Torsional levels of difluoro(difluoromethyl)silane

Let φ be the H–Si–C–H dihedral angle of difluoro(difluoromethyl)silane (SMILES FC(F)[SiH](F)F). In cm⁻¹, on 2π-periodic functions,

H = −F d²/dφ² + V, F = 0.525, V = 460 + 254 cos φ + 44 cos 2φ + 250 cos 3φ.

V was fitted to MP2/def2-TZVP energies along a relaxed scan (rms error 2 cm⁻¹), and F to the inverse reduced moment of inertia; the rounded numbers define H. Let E₀ < E₁ < … be the levels whose states are even in φ. Bound the ground level E₀ and the spacings above it, and find what they prove about the shape of difluoro(difluoromethyl)silane. All claims are about this model, not about experiment.

Bounds, including derived ones, the tabulated min U and any figure marked "at least", are rounded outwards (lower ones down, upper ones up). Percentages come from the printed numbers.

Between 0° and 180°, V peaks at 0° (1008.0) and 116° (566.1). The well at 68° has V = 295.096 and V″ = 2095.90, so its harmonic quantum is √(2·0.525·2095.90) = 46.912 and its harmonic ground level 318.552. The well at 180° has V = 0.000 and V″ = 2328.00, so its harmonic quantum is √(2·0.525·2328.00) = 49.441 and its harmonic ground level 24.721.

For any S(φ), Barta's inequality with exp S gives E₀ ≥ min U, where U = V − 0.525(S″ + S′²). A cosine series S makes U a polynomial in cos φ, whose minimum is checked by Sturm's theorem.

S = −24.4 cos φ gives U ≈ 303.7 + 241.2 cos φ + 200.3 cos 2φ + 250.0 cos 3φ, with the minima 13.8 at 73° and 12.8 at 180°.

S = −26.874 cos φ + 4.917 cos 2φ gives a U with the minima 24.44760 at 96° and 24.42925 at 174°.

S = −25.6662152 cos φ + 5.65053742 cos 2φ + 0.19100427 cos 3φ gives a U with the minima 24.438396 at 170° and 24.438396 at 180°.

cosines in S | best min U found | distance to the upper bound 24.438401, relative to the zero-point energy 24.4 | time
1 | 12.8 | 48% | 80 ms
2 | 24.4292 | 0.038% | 100 ms
3 | 24.438396 | 2.0×10⁻⁵% | 200 ms

Excited levels need another argument. Keep cos mφ for m ≤ M. Within the omitted waves H ≥ 0.525m², and only the first 3 of them couple back, so a finite matrix bounds every level from below. That floor passes E₄ only from m ≈ √(318.2/0.525) = 24.6. The upper ends are Ritz values, and the results after this table use M = 48. Rows that would repeat the one above are left out.

M | E₀ | E₄ | time
6 | [−70, 52] | [63, 538] | 6 ms
12 | [−10, 27] | [134, 371] | 10 ms
18 | [24.28, 24.49] | [206, 355] | 10 ms
24 | [24.43803, 24.43870] | [304, 319] | 20 ms
30 | [24.438400, 24.438402] | [318.202902, 318.202903] | 30 ms
36 | [24.438400, 24.438401] | [318.202902, 318.202903] | 30 ms

In this table Barta's bound with 3 cosines is passed at M = 30. The lowest harmonic level, 24.721, is too high by at least 0.28.

With E₁ in [119.8622, 119.8623], the spacing E₁ − E₀ is 95.423 to 95.424. The same truncation works in the other sector, where the bounds are subtracted before rounding. Among sin mφ, the lowest level is 48.299 to 48.300 above E₀. E₀ is about 541.7 below the lowest peak, at 116°.

Which levels belong to the well at 68°? A Ritz vector's residual, over the certified distance to the neighbouring levels, bounds the error in any probability (Davis–Kahan), here by 2×10⁻⁵. The weights from 0° to 116°, with its symmetric images, are:

level | energy | weight
E₀ | [24.438400, 24.438401] | ≤ 0.001
E₁ | [119.8622, 119.8623] | ≤ 0.001
E₂ | [210.3973, 210.3974] | ≤ 0.001
E₃ | [295.5964, 295.5965] | ≤ 0.001
E₄ | [318.202902, 318.202903] | ≥ 0.999

So E₄ is the first of these levels to lie mostly in that range, and it is below the well's rim, 566.1. That conformer of difluoro(difluoromethyl)silane is 293.76 to 293.77 cm⁻¹ above the ground level. Against the well at 180°, the minima alone would say 295.10, and the harmonic levels 293.83.

Gaps and ratios use the printed bounds unless stated. Intermediate decimals and uncertified values are each rounded from full precision, but the harmonic levels and the differences between wells use the printed ones.